Young-diagram inequalities for an SU(3) strip with four sites, one pentagon and two hexagons per cell

For each n ∈ ℤ, the sites aₙ, bₙ, cₙ and dₙ have three states (colours), P swaps two sites, and

H = Σₙ [P(aₙ, cₙ) + 8 [P(aₙ, dₙ) + P(dₙ, cₙ₊₁)] + P(bₙ, aₙ₊₁) + P(cₙ, bₙ₊₁) + 4 P(bₙ, bₙ₊₁)].

Bound the ground-state energy per cell, e, in exact rationals.

Bounds are rounded outwards (lower ones down, upper ones up), but values after ≈ are rounded to the nearest. The gap and percentages come from the printed bounds.

Averaged over n, let x = ⟨P(aₙ, cₙ)⟩, y = ⟨P(aₙ, dₙ) + P(dₙ, cₙ₊₁)⟩/2, z = ⟨P(bₙ, aₙ₊₁) + P(cₙ, bₙ₊₁)⟩/2 and u = ⟨P(bₙ, bₙ₊₁)⟩, so that e = x + 16y + 2z + 4u. A block here is two groups of sites, with one coupling inside each and one between them. The sum P(A) of all swaps in a group equals Σ(column − row) over the boxes of its Young diagram, which has at most three rows and is written by row lengths. The swaps across are P(A; B) = P(A ∪ B) − P(A) − P(B), and α⊗β → γ gives the diagrams of A, B and A ∪ B. A block's lowest level, averaged over its images under the lattice's symmetries, is a linear inequality on the means, and a linear program combines these.

Single bonds give x ≥ −1, y ≥ −1, z ≥ −1 and u ≥ −1, so e ≥ −1 − 16 − 2 − 4 = −23. Such blocks of three gain nothing in x, y, z and u alone.

Blocks of four sites:
- P(b₁, c₁, b₃; b₂) is least for [21]⊗[1] → [211], at −2 − 0 = −2, so z + 2u ≥ −2 (the last optimum had −3).
Then e = x + 16y + 2(z + 2u) ≥ −1 − 16 − 4 = −21. An optimal point is x = −1, y = −1, z = 0, u = −1. Such blocks of five or six gain nothing in x, y, z and u alone.

Bring in the uncoupled p = ⟨P(aₙ, cₙ₊₁)⟩, which must cancel in the end:
- P(c₁, d₁, c₂; a₁) is least for [21]⊗[1] → [211], at −2 − 0 = −2, so x + y + p ≥ −2.
- 2P(a₁, c₂; d₁) − P(a₁, c₂) is least for [11]⊗[1] → [111], at 2(−3 + 1) − (−1) = −3, tied with [2]⊗[1] → [21], so 4y − p ≥ −3.
Then e = (x + y + p) + 11y + (4y − p) + 2(z + 2u) ≥ −2 − 11 − 3 − 4 = −20. An optimal point is x = 0, y = −1, z = 0, u = −1, p = −1.

All two-group blocks of up to six among nine consecutive sites (ordered a₁, b₁, c₁, d₁, a₂, …), with 20 unknowns, stay at −20. The uncoupled p was picked with hindsight, by trying subsets of the means in this program's certificate.

From above, take products of antisymmetrized blocks. A swap is −1 inside one, and between blocks its mean is the chance of equal colours. Periods of 1, 2 and 3 cells were searched.
- Single sites, repeated every two cells: give colour 1 to a₁, b₁, d₂, colour 2 to c₁, d₁, a₂ and colour 3 to b₂, c₂. Then x = 0, y = 0, z = 0 and u = 0, so e ≤ 0.
- Pairs, repeated every three cells: antisymmetrize d₁c₂ in colours {1, 2}, d₂c₃ in colours {1, 2}, a₃d₃ in colours {2, 3} and b₃b₄ in colours {1, 2}; give colour 1 to c₁ and colour 3 to a₁, a₂, b₂. Then x = (2×0 + 1/4)/3 = 1/12, y = (3×0 − 3×1)/6 = −1/2, z = (3×0 + 3×1/2)/6 = 1/4 and u = (2×0 − 1)/3 = −1/3, so e ≤ −35/4 = −8.75.
- Up to three sites, repeated every three cells: antisymmetrize a₁d₁c₂ in a singlet, b₁b₂b₃ in a singlet, a₂d₂c₃ in a singlet and a₃d₃c₄ in a singlet. Then x = 1/3, y = −1, z = 1/3 and u = (−2×1 + 1/3)/3 = −5/9, so e ≤ −155/9 ≈ −17.2222.

Numerically, weighted clusters of 9 sites certify e ≥ −19.613 (0.3 s for the best cluster tried), and a matrix-product state of bond dimension 32 certifies e ≤ −17.665 (9 s). The gap between the rational bounds −20 and −155/9 is 2.778, about 11% of the best upper bound's depth below the infinite-temperature energy of 23/3.

The matrix-product state has x = 0.244, y = −0.994, z = 0.273, u = −0.637 and p = −0.985 (uncertified).

With coupling J on the u bonds, e = x + 16y + 2z + Ju. Keep to coupled pairs. Other blocks then matter too:
- P(b₁, c₂, d₂; a₂) is least for [21]⊗[1] → [211], at −2 − 0 = −2, so x + y + z ≥ −2.
- P(b₁, c₁, a₃; b₂) is least for [21]⊗[1] → [211], at −2 − 0 = −2, so 2z + u ≥ −2.
- P(b₁, c₁, a₃, b₃; b₂) is least for [22]⊗[1] → [221], at −2 − 0 = −2, tied with [31]⊗[1] → [311], so z + u ≥ −1.

J | optimal x, y, z, u | e ≥
0 to 1 | 0, −1, −1, 0 | −18
1 to 32 | −1, −1, 0, −1 | −17 − J